¹³⁶Sn in the f7/2–p3/2–p1/2–h9/2–f5/2 shell model with a Gaussian force

¹³⁶Sn is modelled as four neutrons outside an inert ¹³²Sn core, in the finite basis of the orbits 1f7/2, 2p3/2, 2p1/2, 0h9/2 and 1f5/2 at ε = 0, 0.9, 1.4, 1.6 and 2 MeV. They interact only through the force v exp(−r₁₂²/b²), for oscillator orbitals of length b, with v = −30 MeV in spin singlets and 0 MeV in triplets. Bound the ground-state energy E, the lowest of 2,529 levels.

Bounds are rounded outwards (lower ones down, upper ones up). Gaps come from the printed numbers, and each set of other percentages is rounded to sum to 100%, counting any unlisted rest.

Some diagonal elements of the interaction V, in MeV:
f7/2–f7/2, J = 0, 2, 4, 6: −1.25, −0.53, −0.27, −0.17
f7/2–p3/2, J = 2…5: −0.89, −0.19, −0.33, 0
f7/2–p1/2, J = 3, 4: −0.06, −0.47
p3/2–p3/2, J = 0, 2: −1.28, −0.41
p3/2–p1/2, J = 1, 2: 0, −0.82
p1/2–p1/2, J = 0: −0.64
Between J = 0 pairs in f7/2, p3/2, p1/2, h9/2, f5/2, V ≈ [−1.25, −0.55, −0.39, −0.41, −1.08; −0.55, −1.28, −0.91, −0.19, −0.48; −0.39, −0.91, −0.64, −0.13, −0.34; −0.41, −0.19, −0.13, −1.22, −0.36; −1.08, −0.48, −0.34, −0.36, −0.94].

Average over all determinants of (f7/2)⁴. Pair counts times means of the unrounded V are 6·(−0.3049) for f7/2–f7/2. With Σε = 0, this centroid gives E ≤ −1.82.

H is the sum over 6 pairs of V + (ε₁ + ε₂)/3, whose lowest eigenvalues are at least −2.557 (J = 0), −1.869 (J = 2), −1.256 (J = 4) and −0.796 (J = 6). So E ≥ 6·(−2.557) ≥ −15.35. By Yang's bound one pair state holds at most 4·28/(2·30) = 28/15 pairs, so filling the multiplets gives E ≥ (28/15)·(−2.557) + (62/15)·(−1.869) ≥ −12.50.

Minimizing ⟨H⟩ over two-body density matrices that obey necessary conditions gives a lower bound. Coupled to good angular momentum, the matrix has 241 entries. D, Q and G require ⟨O†O⟩ ≥ 0 for O = aa, a†a† and a†a, and T1 and T2 require ⟨O†O + OO†⟩ ≥ 0 for a†a†a† and a†a†a, in blocks labelled by the rank of O. Where a row's optimum clearly violates a block not yet imposed, one is named.
conditions | blocks, largest size | E ≥ | gap | violated eigenvalue | time
D | 9, 11 | −15.342 | 426% | G(1): −0.48 | 40 ms
DQ | 18, 11 | −15.342 | 426% | G(1): −0.48 | 80 ms
DG | 19, 20 | −4.500 | 4.2% | T2(5/2): −0.022 | 0.2 s
DQG | 28, 20 | −4.500 | 4.2% | T2(5/2): −0.022 | 0.3 s
+T1 | 40, 65 | −4.500 | 4.2% | T2(5/2): −0.022 | 4 s
+T2 | 53, 204 | −4.420 | 1.1% | – | 63 s
From above, Hartree–Fock (0.1 s) gives −2.675, seniority 0 (14 states, 30 ms) gives −4.373 and diagonalization (2,529 states, 80 ms) gives −4.391. So −4.420 ≤ E ≤ −4.391 MeV, with the lower bound from the +T2 row, whose own certificate isn't printed. Gaps to that upper bound are shares of 2.571 MeV, the trial state's gain below the centroid.

In the trial state, the DQG certificate's squares make up its gap of 0.109 MeV (D 74%, G 26%). Of its 10 G blocks, these matter most. Listed, from unrounded values, are the lowest eigenvalue at the DQ optimum, the MeV lost if the block is dropped, its squares' value in the trial state, and the main transitions in its leading square.
block | eigenvalue | loss | value | transitions
(1) | −0.48 | 2.2 | 0.01 | 40% f5/2→f7/2, 11% f7/2→f7/2, 10% p3/2→p3/2
(3) | −0.48 | 0.50 | 0.004 | 16% p1/2→f7/2, 13% f7/2→f7/2, 12% p3/2→p3/2
(5) | −0.48 | 0.14 | 0.002 | 25% p3/2→f7/2, 16% f5/2→f5/2, 14% f7/2→f7/2
(2) | −0.46 | 0.073 | 0.01 | 30% f5/2→f7/2, 17% h9/2→f7/2, 9% f5/2→p3/2
(4) | −0.46 | 0.017 | 0.002 | 24% h9/2→f7/2, 23% f5/2→f7/2, 11% p1/2→f7/2

The orbits' occupations (uncertified), and the number of pairs in the fullest J = 0 state, with I the total spin:
optimum | f7/2 | p3/2 | p1/2 | h9/2 | f5/2 | pairs | ⟨I²⟩
DQ | 1.91 | 0.90 | 0.37 | 0.21 | 0.62 | 6.00 | −88.6
DQG | 2.95 | 0.53 | 0.17 | 0.08 | 0.27 | 1.56 | 0.02
+T1 | 2.95 | 0.53 | 0.17 | 0.08 | 0.27 | 1.56 | 0.02
+T2 | 2.99 | 0.51 | 0.16 | 0.08 | 0.26 | 1.65 | 0.1
Hartree–Fock | 3.36 | 0.47 | 0.07 | 0.01 | 0.09 | 0.37 | 16.2
seniority 0 | 2.98 | 0.52 | 0.16 | 0.08 | 0.26 | 1.70 | 0
diagonalization | 2.99 | 0.51 | 0.16 | 0.08 | 0.26 | 1.69 | 0

The lowest level of each of these spins, with the same H, has these two lower bounds and upper bound:
I | DQG | +T2 | E ≤
0 | −4.50 | −4.42 | −4.39
2 | −4.45 | −4.34 | −3.62
4 | −4.27 | −4.06 | −3.05
6 | −3.94 | −3.59 | −2.77
8 | −3.36 | −2.90 | −1.99
10 | −2.51 | −2.00 | −0.99
Above the I = 0 level, I = 2 lies at 0.05 to 0.80, I = 4 lies at 0.33 to 1.37 and I = 6 lies at 0.80 to 1.65 MeV, and I = 8 and 10 lie above it too.